A one-dimensional cluster ABCD with contact forces

The real line holds one particle A of mass 1, one particle B of mass 4, one particle C of mass 2 and a fixed centre D. H = Σpᵢ²/2mᵢ + Σgᵢⱼδ(xᵢ − xⱼ) over six pairs (ħ = 1), where g(AB) = 1, g(AC) = −1, g(AD) = −2, g(BC) = −2, g(BD) = −4 and g(CD) = 1. Is ABCD stable, and where is the bottom E of its spectrum?

Decimal bounds, including those on the margin of stability, are rounded outwards (lower ones down, upper ones up). Percentages come from the printed bounds.

A pair of reduced mass μ has the cusp exp(−κ|x|), with κ = −μg: κ(AB) = −1 × 4/5 = −4/5, κ(AC) = 1 × 2/3 = 2/3, κ(AD) = 2 × 1 = 2, κ(BC) = 2 × 4/3 = 8/3, κ(BD) = 4 × 4 = 16 and κ(CD) = −1 × 2 = −2. So AC is bound at −½ × 2/3 × 1 = −1/3, AD is bound at −½ × 2 × 2 = −2, BC is bound at −½ × 8/3 × 2 = −8/3 and BD is bound at −½ × 16 × 4 = −32.

Share each particle's kinetic energy equally among its attractive pairs (two for A, two for B, two for C), which then have reduced masses μ(AC) = 4/3, μ(AD) = 2, μ(BC) = 8/3 and μ(BD) = 8. Dropping the AB and CD repulsion leaves E ≥ −Σμg²/2 = −74.

Barta: E is at least the least Hψ/ψ of any positive ψ. The product ψ of the six cusps cancels every δ, and decays in each gap at the rate a = Σκ of the pairs spanning it. With vᵢ = −∂ᵢ ln ψ/mᵢ, the twelve orderings up to reflection have
ordering | a | v | Hψ/ψ = −Σ½mv² | probability
ABCD | 28/15, 64/3, 16 | −28/15, −73/15, 8/3, 0 | −506/9 | 0.0113
ABDC | 28/15, 64/3, 4/3 | −28/15, −73/15, 0, 2/3 | −446/9 | 0.1356
ACBD | 28/15, 28/15, 16 | −28/15, 0, −53/15, 0 | −1202/45 | 0.1291
ACDB | 28/15, 28/15, 268/15 | −28/15, 0, 0, 67/15 | −1874/45 | 0.1156
ADBC | 28/15, 208/15, 4/3 | −28/15, 0, 47/15, 2/3 | −982/45 | 0.2086
ADCB | 28/15, 208/15, 268/15 | −28/15, 0, −2, 67/15 | −2054/45 | 0.0156
BACD | 268/15, 64/3, 16 | −67/15, −52/15, 8/3, 0 | −2386/45 | 0.0012
BADC | 268/15, 64/3, 4/3 | −67/15, −52/15, 0, 2/3 | −2086/45 | 0.0142
BCAD | 268/15, 208/15, 16 | −67/15, 2, −32/15, 0 | −2078/45 | 0.0018
BDAC | 268/15, 28/15, 4/3 | −67/15, 0, 8/15, 2/3 | −1822/45 | 0.1619
CABD | 4/3, 28/15, 16 | −2/3, −8/15, −53/15, 0 | −230/9 | 0.1808
CBAD | 4/3, 208/15, 16 | −2/3, −47/15, −32/15, 0 | −1006/45 | 0.0243
The least value, in ABCD, proves E ≥ −506/9 ≥ −56.2223. The probabilities go as 1/Πa, and averaging with their unrounded values gives E ≤ −33.4041.

The v need not be a gradient. Squaring ∂ᵢ + mᵢvᵢ proves E ≥ −max Σ½mv² whenever the separation speeds of two neighbours, before and after their exchange, add up to at least −2g: −2 for AB, 2 for AC, 4 for AD, 4 for BC, 8 for BD and −2 for CD. The centre D keeps v = 0. The optimum rounds to this, with v reversed and negated in mirror images.
ordering | v | Σ½mv²
ABCD | −1.24, −3.6, 2.91, 0 | 35.1569
ABDC | −1.41, −4.08, 0, 0.91 | 35.11495
ACBD | −2.15, −1.41, −3.92, 0 | 35.03215
ACDB | −1.81, −0.51, 0, 4.08 | 35.19095
ADBC | −1.74, 0, 3.92, 1.7 | 35.1366
ADCB | −1.57, 0, −2.51, 3.71 | 35.06075
BACD | −3.31, −2.95, 2.96, 0 | 35.02505
BADC | −3.82, −3.15, 0, 0.96 | 35.06765
BCAD | −3.88, 1.48, −2.43, 0 | 35.25165
BDAC | −4.02, 0, 0.85, 1.55 | 35.08455
CABD | −1.82, −0.56, −3.98, 0 | 35.15
CBAD | −2.32, −3.68, −2.26, 0 | 35.021
In ABDC, for instance, AB has −2.67 + 0.67 = −2 with BADC, BD has 4.08 + 3.92 = 8 with ADBC and DC has 0.91 − 2.91 = −2 with ABCD. Hence E ≥ −35.25165.

For an upper bound, let the rate in a gap depend freely on the two groups that it separates: a = 1.8 for A–BCD, 16.8 for B–ACD, 2.4 for C–ABD, 18.2 for D–ABC, 19.4 for AB–CD, 3 for AC–BD and 16.6 for AD–BC.
ordering | probability, rounded to sum to 1 | v | Σ½mv² | contacts Σga
ABCD | 0.0226 | −1.8, −4.4, 0.6, 0 | 40.70 | 1.8 − 38.8 + 18.2 = −18.8
ABDC | 0.1715 | −1.8, −4.4, 0, 1.2 | 41.78 | 1.8 − 77.6 + 2.4 = −73.4
ACBD | 0.1463 | −1.8, −0.6, −3.8, 0 | 30.86 | −1.8 − 6 − 72.8 = −80.6
ACDB | 0.1585 | −1.8, −0.6, 0, 4.2 | 37.26 | −1.8 + 3 − 67.2 = −66
ADBC | 0.2005 | −1.8, 0, 3.55, 1.2 | 28.27 | −3.6 − 66.4 − 4.8 = −74.8
ADCB | 0.0286 | −1.8, 0, −0.1, 4.2 | 36.91 | −3.6 + 16.6 − 33.6 = −20.6
BACD | 0.0024 | −4.2, −2.6, 0.6, 0 | 39.02 | 16.8 − 19.4 + 18.2 = 15.6
BADC | 0.0184 | −4.2, −2.6, 0, 1.2 | 40.10 | 16.8 − 38.8 + 2.4 = −19.6
BCAD | 0.0028 | −4.2, 0.1, −1.6, 0 | 36.57 | −33.6 − 16.6 − 36.4 = −86.6
BDAC | 0.1189 | −4.2, 0, 0.6, 1.2 | 36.90 | −67.2 − 6 − 2.4 = −75.6
CABD | 0.1097 | −1.2, −0.6, −3.8, 0 | 30.50 | −2.4 + 3 − 72.8 = −72.2
CBAD | 0.0198 | −1.2, −3.55, −1.6, 0 | 27.93 | −4.8 + 16.6 − 36.4 = −24.6
The unrounded entries give E ≤ −34.3605, and sums of 3, 8 and 24 such functions give −34.4569, −34.6015 and −34.6438 (0.75 s).

Against E ≤ −34.6438, relative gaps are 114% for shared kinetic energy, 62% for Barta and 1.4% for the unrounded v, whose bound is −35.1179 (10 ms). Dropping the AB repulsion lowers that to −36.798. Dropping the CD repulsion lowers that to −37.538. Uncertified, the optimum's multipliers (and the trial state) give probability 0.201 (0.206) to ADBC, 0.216 (0.196) to ABDC and 0.160 (0.158) to ACDB, the trial state's three likeliest orderings, while ⟨δ⟩ is 1.33 (1.35) for AB, 1.24 (1.18) for AC, 1.58 (1.56) for AD, 2.77 (2.21) for BC, 15.85 (15.93) for BD and 1.77 (1.87) for CD.

The same bound on the fragments gives thresholds of at least −33.5418 for A + BCD, at least −32.6188 for C + ABD, −97/3 for AC + BD, −14/3 for AD + BC, at least −2.7309 for D + ABC, at least −2.5283 for B + ACD and 0 for AB + CD. So ABCD is stable, by at least 1.1020, or about 3.2% of |E|.